Ground-state bootstrap of a soft mode with three components

On the whole of ℝ³, with ħ = 1, H = ½(p_x² + p_y² + p_z²) + V and
  V = −0.25(x² + y² + z²) − 0.1(x² + y² + z²)² + 0.5(x²y² + x²z² + y²z²) + 0.25(x² + y² + z²)³ + 0.5xyz.
Bound the ground energy E₀ on both sides.

Bounds, including derived ones, are rounded outwards (lower ones down, upper ones up). Widths and growth factors come from the printed numbers, and keep two significant digits.

Expanded, V = 0.25x⁶ + 0.75x⁴y² + 0.75x⁴z² + 0.75x²y⁴ + 1.5x²y²z² + 0.75x²z⁴ + 0.25y⁶ + 0.75y⁴z² + 0.75y²z⁴ + 0.25z⁶ − 0.1x⁴ + 0.3x²y² + 0.3x²z² − 0.1y⁴ + 0.3y²z² − 0.1z⁴ + 0.5xyz − 0.25x² − 0.25y² − 0.25z². The ground state is invariant under (y, z) → (−y, −z), (x, z) → (−x, −z), (y, z) → (z, y) and (x, y) → (y, x). The partial derivatives of V are
  V_x = 1.5x⁵ + 3x³y² + 3x³z² + 1.5xy⁴ + 3xy²z² + 1.5xz⁴ − 0.4x³ + 0.6xy² + 0.6xz² + 0.5yz − 0.5x
  V_y = 1.5x⁴y + 3x²y³ + 3x²yz² + 1.5y⁵ + 3y³z² + 1.5yz⁴ + 0.6x²y − 0.4y³ + 0.6yz² + 0.5xz − 0.5y
  V_z = 1.5x⁴z + 3x²y²z + 3x²z³ + 1.5y⁴z + 3y²z³ + 1.5z⁵ + 0.6x²z + 0.6y²z − 0.4z³ + 0.5xy − 0.5z
Stationarity, ⟨[H, O]⟩ = 0, gives
  O = xp_x: ⟨p_x²⟩ = 1.5⟨x⁶⟩ + 3⟨x⁴y²⟩ + 3⟨x⁴z²⟩ + 1.5⟨x²y⁴⟩ + 3⟨x²y²z²⟩ + 1.5⟨x²z⁴⟩ − 0.4⟨x⁴⟩ + 0.6⟨x²y²⟩ + 0.6⟨x²z²⟩ + 0.5⟨xyz⟩ − 0.5⟨x²⟩
So E₀ = ⟨ε⟩, with ε = x⁶ + 3x⁴y² + 3x⁴z² + 3x²y⁴ + 6x²y²z² + 3x²z⁴ + y⁶ + 3y⁴z² + 3y²z⁴ + z⁶ − 0.3x⁴ + 0.9x²y² + 0.9x²z² − 0.3y⁴ + 0.9y²z² − 0.3z⁴ + 1.25xyz − 0.5x² − 0.5y² − 0.5z².

Every state has ⟨O†O⟩ ≥ 0, and the ground state also has ⟨O†[H, O]⟩ ≥ 0, as O cannot lower its energy. For O = ∂_x + W, with a polynomial W, these are ⟨P⟩ ≥ 0 and ⟨N⟩ ≥ 0, where
  P = xV_x + W² − W_x, N = ½V_xx − 2WV_x + 0.5|∇W|², and likewise in the other variables.

From below:
  O = ∂_x + x + 0.09yz + 0.38x³ + 0.53xy² + 0.53xz²: P₁ = 1.6444x⁶ + 3.4028x⁴y² + 3.4028x⁴z² + 1.7809x²y⁴ + 3.5618x²y²z² + 1.7809x²z⁴ + 0.0684x³yz + 0.0954xy³z + 0.0954xyz³ + 0.36x⁴ + 1.66x²y² + 1.66x²z² + 0.0081y²z² + 0.68xyz − 0.64x² − 0.53y² − 0.53z² − 1
  O = ∂_y + y + 0.09xz + 0.53x²y + 0.38y³ + 0.53yz²: P₂ = 1.7809x⁴y² + 3.4028x²y⁴ + 3.5618x²y²z² + 1.6444y⁶ + 3.4028y⁴z² + 1.7809y²z⁴ + 0.0954x³yz + 0.0684xy³z + 0.0954xyz³ + 1.66x²y² + 0.0081x²z² + 0.36y⁴ + 1.66y²z² + 0.68xyz − 0.53x² − 0.64y² − 0.53z² − 1
  O = ∂_z + z + 0.09xy + 0.53x²z + 0.53y²z + 0.38z³: P₃ = 1.7809x⁴z² + 3.5618x²y²z² + 3.4028x²z⁴ + 1.7809y⁴z² + 3.4028y²z⁴ + 1.6444z⁶ + 0.0954x³yz + 0.0954xy³z + 0.0684xyz³ + 0.0081x²y² + 1.66x²z² + 1.66y²z² + 0.36z⁴ + 0.68xyz − 0.53x² − 0.53y² − 0.64z² − 1
  ε − 0.506P₁ − 0.506P₂ − 0.506P₃ = 0.1679336x⁶ + 0.3770478x⁴y² + 0.3770478x⁴z² + 0.3770478x²y⁴ + 0.5931876x²y²z² + 0.3770478x²z⁴ + 0.1679336y⁶ + 0.3770478y⁴z² + 0.3770478y²z⁴ + 0.1679336z⁶ − 0.1311552x³yz − 0.1311552xy³z − 0.1311552xyz³ − 0.48216x⁴ − 0.7840186x²y² − 0.7840186x²z² − 0.48216y⁴ − 0.7840186y²z² − 0.48216z⁴ + 0.21776xyz + 0.3602x² + 0.3602y² + 0.3602z² + 1.518
This equals 1.512 + Σ vᵀGv, where the positive pivots of G's Gaussian elimination show that it is a sum of squares:
  v = (x², 1), G = [0.00784, −0.0049; −0.0049, 0.006], pivots ≈ 0.0078, 0.0029
  v = (xz², xy², x³, x), G = [0.1030478, 0.0865938, 0.1195239, −0.1854343; 0.0865938, 0.1030478, 0.1195239, −0.1854343; 0.1195239, 0.1195239, 0.1679336, −0.245; −0.1854343, −0.1854343, −0.245, 0.37], pivots ≈ 0.10, 0.030, 0.017, 2.4×10⁻⁵
  v = (yz², y³, x²y, xz, y), G = [0.1190478, 0.1290239, 0.105, −0.0293776, −0.1960093; 0.1290239, 0.1679336, 0.137, −0.0361776, −0.24108; 0.105, 0.137, 0.138, −0.0327776, −0.211; −0.0293776, −0.0361776, −0.0327776, 0.00885, 0.05448; −0.1960093, −0.24108, −0.211, 0.05448, 0.3602], pivots ≈ 0.12, 0.028, 0.026, 5.2×10⁻⁴, 2.6×10⁻⁴
  v = (z³, y²z, x²z, xy, z), G = [0.1679336, 0.129, 0.137, −0.0362, −0.24108; 0.129, 0.119, 0.105, −0.0294, −0.196; 0.137, 0.105, 0.138, −0.0328, −0.211; −0.0362, −0.0294, −0.0328, 0.00885, 0.0544; −0.24108, −0.196, −0.211, 0.0544, 0.3602], pivots ≈ 0.17, 0.020, 0.026, 5.1×10⁻⁴, 1.6×10⁻⁴
Hence E₀ ≥ 1.512.

From above:
  O = ∂_x + 2.9x: N₄ = −8.7x⁶ − 17.4x⁴y² − 17.4x⁴z² − 8.7x²y⁴ − 17.4x²y²z² − 8.7x²z⁴ + 6.07x⁴ + 1.02x²y² + 1.02x²z² + 0.75y⁴ + 1.5y²z² + 0.75z⁴ − 2.9xyz + 2.3x² + 0.3y² + 0.3z² + 3.955
  O = ∂_y + 2.9y: N₅ = −8.7x⁴y² − 17.4x²y⁴ − 17.4x²y²z² − 8.7y⁶ − 17.4y⁴z² − 8.7y²z⁴ + 0.75x⁴ + 1.02x²y² + 1.5x²z² + 6.07y⁴ + 1.02y²z² + 0.75z⁴ − 2.9xyz + 0.3x² + 2.3y² + 0.3z² + 3.955
  O = ∂_z + 2.9z: N₆ = −8.7x⁴z² − 17.4x²y²z² − 17.4x²z⁴ − 8.7y⁴z² − 17.4y²z⁴ − 8.7z⁶ + 0.75x⁴ + 1.5x²y² + 1.02x²z² + 0.75y⁴ + 1.02y²z² + 6.07z⁴ − 2.9xyz + 0.3x² + 0.3y² + 2.3z² + 3.955
  −ε − 0.16N₄ − 0.16N₅ − 0.16N₆ = 0.392x⁶ + 1.176x⁴y² + 1.176x⁴z² + 1.176x²y⁴ + 2.352x²y²z² + 1.176x²z⁴ + 0.392y⁶ + 1.176y⁴z² + 1.176y²z⁴ + 0.392z⁶ − 0.9112x⁴ − 1.4664x²y² − 1.4664x²z² − 0.9112y⁴ − 1.4664y²z² − 0.9112z⁴ + 0.142xyz + 0.036x² + 0.036y² + 0.036z² − 1.8984
This equals −2.6 + Σ vᵀGv:
  v = (xyz, z², y², x², 1), G = [1.332, 0, 0, 0, 0.071; 0, 0.2888, 0.2868, 0.2868, −0.447; 0, 0.2868, 0.2888, 0.2868, −0.447; 0, 0.2868, 0.2868, 0.2888, −0.447; 0.071, −0.447, −0.447, −0.447, 0.7016], pivots ≈ 1.3, 0.29, 0.0040, 0.0030, 0.0027
  v = (xz², xy², x³, x), G = [0.516, 0.17, 0.328, −0.51; 0.17, 0.516, 0.328, −0.51; 0.328, 0.328, 0.392, −0.6; −0.51, −0.51, −0.6, 0.93], pivots ≈ 0.52, 0.46, 0.078, 0.011
  v = (yz², y³, x²y, y), G = [0.516, 0.328, 0.17, −0.51; 0.328, 0.392, 0.33, −0.6; 0.17, 0.33, 0.52, −0.51; −0.51, −0.6, −0.51, 0.93], pivots ≈ 0.52, 0.18, 0.20, 0.011
  v = (z³, y²z, x²z, z), G = [0.392, 0.33, 0.33, −0.6; 0.33, 0.52, 0.17, −0.51; 0.33, 0.17, 0.52, −0.51; −0.6, −0.51, −0.51, 0.93], pivots ≈ 0.39, 0.24, 0.19, 0.011
Hence E₀ ≤ 2.6.

Give weight 1 to x, y and z and weight 3 to each momentum. Both conditions, for all O up to a total weight, and stationarity, for products of two such O, form a semidefinite program in the moments. Its least and greatest ⟨H⟩ bound E₀, and its duals are checked exactly. The width between the bounds is relative to the zero-point energy, E₀ − min V ≈ 1.74.

constraints | free moments | lower | upper | width | seconds
⟨V⟩ with position moments only | 8 | −0.1386 | none | — | 0.03
weight 3, without ⟨O†[H, O]⟩ ≥ 0 | 8 | 1.525 | none | — | 0.04
weight 3 (23 operators) | 11 | 1.525 | 2.24 | 0.41 | 0.05
weight 4 (47 operators) | 22 | 1.567 | 1.622 | 0.032 | 0.1
weight 5 (86 operators) | 38 | 1.6015 | 1.6055 | 0.0023 | 0.4
weight 6 (150 operators) | 59 | 1.603582 | 1.603716 | 7.7×10⁻⁵ | 1
weight 7 (249 operators) | 92 | 1.60364386 | 1.60364402 | 9.2×10⁻⁸ | 4

Trial states give E₀ ≤ 1.650 (Hartree product) and E₀ ≤ 1.60364399 (24 oscillator states a variable). The bootstrap's upper bound passes the first at weight 4.

With constraints left out at weight 5, each bound's distance from the opposite end of the best interval, [1.60364386, 1.60364399], grows by the factor in brackets:

restriction | lower | upper
momenta appear in no product | 1.5947 (×4.2) | 2.15 (×290)
no O above weight 3 mixes variables | 1.574 (×14) | 2.03 (×230)
no O above weight 3 mixes three variables | 1.6014 (×1.0) | 1.6083 (×2.5)
⟨O†[H, O]⟩ ≥ 0 only to weight 4, stationarity kept | 1.6015 (×1.0) | 1.617 (×7.2)
⟨O†O⟩ only to weight 4 | 1.572 (×15) | 1.620 (×8.8)

The same constraints bound other means. The further columns are uncertified.

mean of | certified at weight 5 | a loose optimum at weight 3, without ⟨O†[H, O]⟩ ≥ 0 | Hartree product state
x² | [0.2990, 0.3005] | 0.2999 | 0.29
x²y² | [0.07877, 0.07957] | 0.084 | 0.082
x⁴ | [0.2426, 0.2448] | 0.2781 | 0.22
p_x² | [0.8765, 0.8784] | 0.84 | 0.90

The loose optimum has ⟨x⁴⟩/⟨x²⟩² = 3.09, while the true ratio is in [2.686, 2.739]. The covariance of x² and y² is in [−0.0116, −0.0098], so they are anticorrelated. O = x − 0.03yz − 0.07x³ − 0.09xy² − 0.09xz² has zero mean, ⟨O[H, O]⟩ ≤ 0.3972 and ⟨O²⟩ ≥ 0.2409, so E₁ − E₀ ≤ 1.649 (diagonalization gives 1.645).